A one-dimensional cluster ABC with contact forces

The real line holds one particle A of mass 1, one particle B of mass 4 and one particle C of mass 1. H = Σpᵢ²/2mᵢ + Σgᵢⱼδ(xᵢ − xⱼ) over three pairs (ħ = 1), where g(AB) = −1, g(AC) = −4 and g(BC) = −3. Is ABC stable, and where is the bottom E of its spectrum?

Decimal bounds, including those on the margin of stability, are rounded outwards (lower ones down, upper ones up). Percentages come from the printed bounds.

A pair of reduced mass μ has the cusp exp(−κ|x|), with κ = −μg: κ(AB) = 1 × 4/5 = 4/5, κ(AC) = 4 × 1/2 = 2 and κ(BC) = 3 × 4/5 = 12/5. So AB is bound at −½ × 4/5 × 1 = −2/5, AC is bound at −½ × 2 × 4 = −4 and BC is bound at −½ × 12/5 × 3 = −18/5.

Hall–Post: the internal kinetic energy is the sum of the pairs' relative ones with weights (mᵢ + mⱼ)/6, and each weight divides that pair's energy. That gives E ≥ −(2/5)/(5/6) − 4/(1/3) − (18/5)/(5/6) = −84/5 = −16.8000.

Barta: E is at least the least Hψ/ψ of any positive ψ. The product ψ of the three cusps cancels every δ, and decays in each gap at the rate a = Σκ of the pairs spanning it. With vᵢ = −∂ᵢ ln ψ/mᵢ, the three orderings up to reflection have
ordering | a | v | Hψ/ψ = −Σ½mv² | probability
ABC | 14/5, 22/5 | −14/5, −2/5, 22/5 | −98/25 − 8/25 − 242/25 = −348/25 | 4/13
ACB | 14/5, 16/5 | −14/5, −2/5, 4/5 | −98/25 − 2/25 − 32/25 = −132/25 | 11/26
BAC | 16/5, 22/5 | −4/5, −6/5, 22/5 | −32/25 − 18/25 − 242/25 = −292/25 | 7/26
The least value, in ABC, proves E ≥ −348/25 = −13.9200. The probabilities go as 1/Πa, and averaging gives E ≤ −628/65 ≤ −9.6615.

The v need not be a gradient. Squaring ∂ᵢ + mᵢvᵢ proves E ≥ −max Σ½mv² whenever the separation speeds of two neighbours, before and after their exchange, add up to at least −2g: 2 for AB, 8 for AC and 6 for BC. The optimum rounds to this, with v reversed and negated in mirror images.
ordering | v | Σ½mv²
ABC | −2.42, −0.33, 3.73 | 10.10245
ACB | −3.79, −0.79, 1.15 | 10.1391
BAC | −0.8, −0.89, 4.11 | 10.1221
In ABC, for instance, AB has 2.09 − 0.09 = 2 with BAC and BC has 4.06 + 1.94 = 6 with ACB. Hence E ≥ −10.1391.

For an upper bound, let the rate in a gap depend freely on the two groups that it separates: a = 3 for A–BC, 3.7 for B–AC and 4.1 for C–AB.
ordering | probability | v | Σ½mv² | contacts Σga
ABC | 0.3426 | −3, −0.275, 4.1 | 13.06 | −3 − 12.3 = −15.3
ACB | 0.3796 | −3, −0.7, 0.925 | 6.456 | −12 − 11.1 = −23.1
BAC | 0.2778 | −0.925, −0.4, 4.1 | 10.20 | −3.7 − 16.4 = −20.1
The unrounded entries give E ≤ −9.8381, and sums of 3, 8 and 24 such functions give −9.8828, −9.9335 and −9.9421 (0.71 s).

Against E ≤ −9.9421, relative gaps are 69% for Hall–Post, 40% for Barta and 1.8% for the unrounded v, whose bound is −10.1199 (10 ms). Uncertified, the optimum's multipliers (and the trial state) give probability 0.389 (0.361) to ABC, 0.318 (0.358) to ACB and 0.293 (0.281) to BAC, while ⟨δ⟩ is 1.88 (2.01) for AB, 2.41 (2.35) for AC and 2.91 (2.82) for BC.

Thresholds are −4 for B + AC, −18/5 for A + BC and −2/5 for C + AB. So ABC is stable, by at least 5.9421 and at most 6.1199, against B + AC.